Relaxation rate of a facilitated spin chain with a softened constraint

In equilibrium the sites of an infinite chain independently hold 0 or 1, with probabilities 1/5 and 4/5. Site i is redrawn at rate 1 if at least one of the sets {i − 2, i − 1}, {i − 2, i + 2} and {i + 1, i + 2} holds only 1's, and at rate 1/10 otherwise. Bound the generator's gap Δ.

All bounds are rounded outwards (lower ones down, upper ones up). The percentage width comes from the printed bounds, as does the percentage after “at least”, which is rounded down.

Minus the generator is H = Σhᵢ, where hᵢ = g(1 − average over site i), and the rate g depends on the context, which is written with a dot for that site. Comparison with independent sites gives Δ ≥ 1/10.

On 2 free sites (in parentheses) between fixed ones, the slowest blocks of H are
00(00,01,10,11)00 (and 3 more with this spectrum): [[8,−4,−4,0], [−1,5,0,−4], [−1,0,5,−4], [0,−1,−1,2]]/50, eigenvalues 0, 1/10 (×2), 1/5
00(00,01,10,11)10 (and 1 more with this spectrum): [[8,−4,−4,0], [−1,41,0,−40], [−1,0,5,−4], [0,−10,−1,11]]/50, characteristic polynomial x(10x − 1)(500x² − 600x + 91), eigenvalues 0, 1/10, (30 − √445)/50, (30 + √445)/50
00(00,01,10,11)11 (and 3 more with this spectrum): [[44,−40,−4,0], [−10,50,0,−40], [−1,0,41,−40], [0,−10,−10,20]]/50, characteristic polynomial x(x − 1)(50x² − 105x + 46), eigenvalues 0, (21 − √73)/20, 1, (21 + √73)/20
01(00,01,10,11)01 (and 1 more with this spectrum): [[44,−40,−4,0], [−10,14,0,−4], [−1,0,41,−40], [0,−1,−10,11]]/50, eigenvalues 0, 1/10, 1, 11/10
01(00,01,10,11)10: [[8,−4,−4,0], [−1,41,0,−40], [−1,0,41,−40], [0,−10,−10,20]]/50, characteristic polynomial x(50x − 41)(50x² − 69x + 10), eigenvalues 0, 0.165, 41/50, 1.22

On 3 free sites, the slowest blocks of H are
00(000,001,010,011,100,101,110,111)00: [[12,−4,−4,0,−4,0,0,0], [−1,9,0,−4,0,−4,0,0], [−1,0,9,−4,0,0,−4,0], [0,−1,−1,42,0,0,0,−40], [−1,0,0,0,9,−4,−4,0], [0,−1,0,0,−1,6,0,−4], [0,0,−1,0,−1,0,42,−40], [0,0,0,−10,0,−1,−10,21]]/50, characteristic polynomial x(10x − 1)(5x − 1)(1250x² − 1275x + 187)(12500x³ − 21000x² + 7405x − 687), eigenvalues 0, 1/10, 0.153, 0.178, 1/5, …
00(000,001,010,011,100,101,110,111)01 (and 1 more with this spectrum): [[12,−4,−4,0,−4,0,0,0], [−1,9,0,−4,0,−4,0,0], [−1,0,9,−4,0,0,−4,0], [0,−1,−1,42,0,0,0,−40], [−1,0,0,0,45,−40,−4,0], [0,−1,0,0,−10,15,0,−4], [0,0,−1,0,−1,0,42,−40], [0,0,0,−10,0,−1,−10,21]]/50, eigenvalues 0, 1/10, 0.158, 0.190, 0.273, …

A short certificate, checked exactly, is M = 0.5{h₁,h₂} + 0.5{h₂,h₃} + {h₁,h₃} + ΣᵢΣ_P aᵢ(P) g(P) Pᵢ ≥ 0, where h = Σg(P) P, with one projector P for each context:
context | g | a₁, a₂, a₃ | g − Σa
00·00, 00·01 | 1/10 | 0, 0, −0.07 | 0.17
00·10, 01·00, 10·00 | 1/10 | −0.05, 0, −0.02 | 0.17
00·11 | 1 | 0.5, 0.15, 0.18 | 0.17
01·01 | 1/10 | 0.1, −0.12, −0.05 | 0.17
01·10 | 1/10 | −0.04, 0.01, −0.04 | 0.17
01·11 | 1 | 0.45, 0.14, 0.24 | 0.17
10·01 | 1 | 0.5, −0.15, 0.48 | 0.17
10·10 | 1/10 | −0.05, −0.1, 0.08 | 0.17
10·11 | 1 | 0.4, 0.2, 0.23 | 0.17
11·00 | 1 | 0.2, 0.15, 0.48 | 0.17
11·01 | 1 | 0.25, 0.2, 0.38 | 0.17
11·10 | 1 | 0.25, 0.14, 0.44 | 0.17
11·11 | 1 | 0.3, 0.22, 0.31 | 0.17
The anticommutators have total weight 1 at each distance up to 2, as in H², and farther terms commute and have products ≥ 0. So the translates of M add up to at most H² − 0.17H, and Δ ≥ 0.17.

Upper bounds. A test function Σₓe^(ikx)uₓ gives Δ ≤ f/S, its Dirichlet form over its variance, per site. Below, [w] is 1 where the string w occurs and 0 elsewhere. For u = [0] at k = 0, f sums probability × rate × |change|² over one direction of each move that contributes: 0(1→0)10 16/625 × 1/50 × 1; 0(1→0)11 64/625 × 1/5 × 1; 00(1→0)0 4/625 × 1/50 × 1; 10(1→0)00 16/3125 × 1/50 × 1; 10(1→0)01 64/3125 × 1/5 × 1; 01(1→0)0 16/625 × 1/50 × 1; 01(1→0)10 64/3125 × 1/50 × 1; 01(1→0)11 256/3125 × 1/5 × 1; 11(1→0) 64/125 × 1/5 × 1. S is the Fourier sum of the covariances at all distances, and both come from unrounded values. The best few distinct bounds from each length of string, with k the best multiple of π/2 or π/3 for each u:
u | mean | covariance at distance 0, 1, … | k | S | f | Δ ≤
[0] | 1/5 | 4/25 | 0 | 4/25 | 0.145 | 0.907
[01] | 4/25 | 84/625, −16/625 | π | 116/625 | 0.187 | 1.01
[11] | 16/25 | 144/625, 64/625 | 0 | 272/625 | 0.437 | 1.01
[010] | 4/125 | 484/15625, −16/15625, 64/15625 | π | 644/15625 | 0.03976 | 0.965
[101] | 16/125 | 0.112, −256/15625, 64/15625 | π | 2384/15625 | 11632/78125 | 727/745
[0000] | 1/625 | 0.00160, 0.000317, 24/390625, 4/390625 | 0 | 928/390625 | 4224/1953125 | 132/145
[00000] | 1/3125 | 0.000320, 0.0000639, 0.0000127, 2.46×10⁻⁶, … | 0 | 0.000479 | 0.000471 | 0.984
[000000] | 1/15625 | 0.0000640, 0.0000128, 2.56×10⁻⁶, 5.08×10⁻⁷, … | 0 | 0.0000959 | 0.000102 | 1.07
Optimizing u on 2, 3, 7, 9 sites (2, 4, 64, 256 parameters, 0.5 s) gives Δ ≤ 0.889, 0.762, 0.557, 0.542 at k = 0.

Lower bounds. Let εₘ be the least nonzero level of m consecutive terms with the worst fixed boundary. Terms more than 2 apart commute, so their products are ≥ 0, and ‖h‖ ≤ 1. Squaring the block and adding its translates, as Knabe did, then gives Δ ≥ (mεₘ − 2²)/(m − 2), which no length below makes positive. More flexibly, a semidefinite program makes Σᵢⱼhᵢhⱼ/(m − |i − j|) − γΣhᵢ/m + Y⊗1 − 1⊗Y ≥ 0 on the block, where Y acts on the excited states of m − 1 terms, within each class of strings that they connect. Over all translates Y cancels and only distant products are missing, so H² ≥ γH and Δ ≥ γ.
m | largest matrix | εₘ ≥ | that boundary | unknowns in Y | γ | seconds
3 | 8 | 1/10 | 00…00 | 96 | 0.195 | 0.09
4 | 16 | 0.1509 | 00…00 | 448 | 0.225 | 0.2
5 | 32 | 0.1626 | 00…00 | 1920 | 0.333 | 2
6 | 64 | 0.2104 | 00…00 | 7936 | 0.375 | 74
7 | 128 | 0.2289 | 00…00 | – | not run | 0.08
8 | 256 | 0.2709 | 00…00 | – | not run | 0.4

What mattered at m = 5. Each version of that inequality is limited by a worst block state (uncertified), whose products at distance 0, 1, … add up to about the best γ, in units of its energy. With Y = 0 it has <1, 49, 2, 49, <1% of its energy on successive terms, whereas Y forces equal shares.
version | % of its energy in the leading contexts | products by distance | γ
Y = 0 | 01·10: 59, 00·10: 15, 01·00: 15, 00·00: 3, the rest: 8 | 0.157, −0.023, 0.050, 0.002, ≈0 | 0.186
no products beyond distance 2 | 01·10: 20, 01·01: 18, 10·10: 18, 00·10: 13, the rest: 31 | 0.175, −0.001, 0.025 | 0.199
full | 01·10: 28, 01·01: 13, 10·10: 13, 00·10: 13, the rest: 33 | 0.223, −0.020, 0.003, 0.063, 0.065 | 0.333

So 0.375 ≤ Δ ≤ 0.542, a width of 31% of the upper bound. The level ε₈ ≤ 0.2710, with 3, 21, 9, 17, 17, 9, 21, 3% of its energy on successive terms, lies at least 27% below Δ: the ends put it inside the bulk gap.